The Hartree–Fock weight in HSiO⁻, from energy moments

HSiO⁻ lies in the yz plane, with z pointing from Si to O and H on the +y side. It has Si–H = 1.65 Å, Si–O = 1.58 Å and ∠HSiO = 108°. Ĥ is the Coulomb Hamiltonian of 12 electrons (12 more are frozen) in 9 orbitals: 6a′² 7a′² 8a′² 9a′² 2a″² 10a′² of Hartree–Fock (RHF) in aug-cc-pVDZ, and the 3 virtual combinations closest to the STO-3G space. Its rounded integrals define a finite-basis problem, not the continuum one. Energies are in mEh, with totals counted from E(RHF) = −364.372 Eh. The Fock levels are 6a′ −1004 (83% on O), 7a′ −398 (47% on Si), 8a′ −280 (57% on O), 9a′ −231 (74% on O), 2a″ −214 (81% on O), 10a′ −88 (58% on Si), 3a″ 413 (81% on Si), 11a′ 635 (65% on Si) and 12a′ 751 (72% on Si). Percentages are uncertified weights of orbitals on atoms and, below, of vectors in excitations i → a of the RHF determinant (only the largest are listed).

ψ is the lowest of 1316 ¹A′ states (in Cs), with energy E₀. Bound w = |⟨Φ|ψ⟩|², for the RHF determinant Φ, from its Lanczos coefficients a_k (diagonal) and b_k, which encode its energy moments, and a sharp floor under the second level. Bounds are rounded outwards. Widths are taken from the printed bounds; other table entries, intermediate steps and diagnostics use unrounded values.

As exceptions, (V/D)², the share of the variance and the share of the slack come from the printed numbers.

The second ¹A′ level (80% 2a″ → 3a″), rounded down, is β = 271. A verified Cholesky factorization of Ĥ − β plus a rank-one term proves that only ψ lies below it (this step needs the whole matrix, and is not timed below). So w is Φ's whole weight below 271. These are the heaviest excitations in ψ, each with the norm V and mean energy D of its part of ĤΦ, and the first-order weight (V/D)² (all uncertified):
excitation | coupling V | energy D | (V/D)² | weight in ψ
2a″² → 3a″² | 89 | 914 | 0.0095 | 0.0088
2a″ → 3a″ | 0 | – | 0 | 0.0042
8a′ 2a″ → 3a″ 12a′ | 87 | 1191 | 0.0053 | 0.0038
9a′ 2a″ → 3a″ 12a′ | 72 | 1140 | 0.0040 | 0.0029
10a′² → 11a′² | 55 | 992 | 0.0031 | 0.0028

Their V² make up 27% of the variance, b₁² = 297.09². With a₁ = 0, Cantelli's inequality gives w ≥ 271²/(271² + 297.09²) ≈ 0.454. Next, a₂ = 1711.85, so the Ritz values are 855.925 ∓ √(855.925² + 297.09²) = −50.09 and 1761.94. As E₀ is below the first, averaging (Ĥ − 1761.94)² in Φ gives w ≤ (297.09² + 1761.94²)/1812.03² ≈ 0.973 (Gauss). For the other side, the pivots of the Lanczos matrix minus β start from d₁ = −271, with d₂ = 1711.85 − 271 + 297.09²/271 = 1766.5. Closing the chain with a* = β + b₂²/d₂ = 271 + 872.28²/1766.5 = 701.7 makes β an eigenvalue, with the levels −101.8, 271 and 2244.4 (Gauss–Radau) and the lowest eigenvector (1, −0.3428, 0.3721). No spectrum with these moments has less weight below β (Chebyshev–Markov–Stieltjes), so w ≥ 1/(1 + 0.3428² + 0.3721²) ≈ 0.796.

Repeating this for 10 steps (15 ms to find a_k and b_k), the lowest levels also enclose E₀ (Lehmann, Ritz). The last column uses the uncertified w = 0.94714:
k | a_k | b_k | d_k | a* | E₀ ≥ | E₀ ≤ | w ≥ | w ≤ | width/(1 − w)
1 | 0 | 297 | −271 | −55 | −325.7 | 0 | 0.454 | 1 | 10
2 | 1712 | 872 | 1767 | 702 | −101.9 | −50.0 | 0.796 | 0.973 | 3.3
3 | 3019 | 1565 | 2317 | 1328 | −72.5 | −57.9 | 0.896 | 0.961 | 1.2
4 | 4116 | 2109 | 2789 | 1866 | −65.4 | −60.1 | 0.927 | 0.956 | 0.55
5 | 4739 | 2434 | 2873 | 2334 | −63.3 | −61.0 | 0.939 | 0.953 | 0.26
6 | 4895 | 2311 | 2561 | 2356 | −62.51 | −61.51 | 0.9437 | 0.9507 | 0.13
7 | 4884 | 2495 | 2528 | 2733 | −62.23 | −61.74 | 0.9456 | 0.9495 | 0.074
8 | 4959 | 2247 | 2226 | 2539 | −62.11 | −61.88 | 0.9465 | 0.9486 | 0.040
9 | 4565 | 2296 | 2026 | 2873 | −62.07 | −61.95 | 0.9468 | 0.9480 | 0.023
10 | 4638 | 2220 | 1765 | 3063 | −62.051 | −62.000 | 0.94701 | 0.94759 | 0.011

At k = 3, 79% of the slack is in the lower bound, whose spectrum puts 0.079 at 271. The true second level has 0.0059, and the heaviest excited levels have 0.0059 at 272 (80% 2a″ → 3a″), 0.0023 at 685 (38% 8a′ → 12a′) and 0.0030 at 752 (50% 2a″² → 3a″²), uncertified. Lowering β to 104 or 5 would leave w ≥ 0.763 or 0.362. Knowing E₀ = −62.04 would give Eckart's w ≥ 271/333.04 ≈ 0.813, and Gordon's w ≤ 1/(1 + (62.04/297.09)²) ≈ 0.959, and then [0.925, 0.952] at k = 2, [0.9412, 0.9496] at k = 3 and [0.9450, 0.9485] at k = 4.

Varying Si–H, with new orbitals each time:
Si–H | b₁ | a₂ | b₂ | β | w ≥ (Cantelli) | w at k = 2 | w later | heaviest excitation
1.40 Å | 293 | 1762 | 845 | 279 | 0.475 | [0.819, 0.975] | [0.9509, 0.9546] at k = 7 | 0.92% 2a″² → 3a″²
1.65 Å | 297 | 1712 | 872 | 271 | 0.454 | [0.796, 0.973] | [0.9456, 0.9495] at k = 7 | 0.88% 2a″² → 3a″²
1.90 Å | 302 | 1691 | 904 | 259 | 0.423 | [0.769, 0.971] | [0.9395, 0.9441] at k = 7 | 0.84% 2a″² → 3a″²
2.20 Å | 309 | 1690 | 935 | 237 | 0.370 | [0.730, 0.970] | [0.9349, 0.9379] at k = 8 | 0.80% 2a″² → 3a″²
2.60 Å | 317 | 1704 | 962 | 198 | 0.280 | [0.663, 0.969] | [0.9299, 0.9341] at k = 8 | 0.91% 8a′ 2a″ → 3a″ 11a′

So w falls at each step from 1.40 Å to 2.60 Å.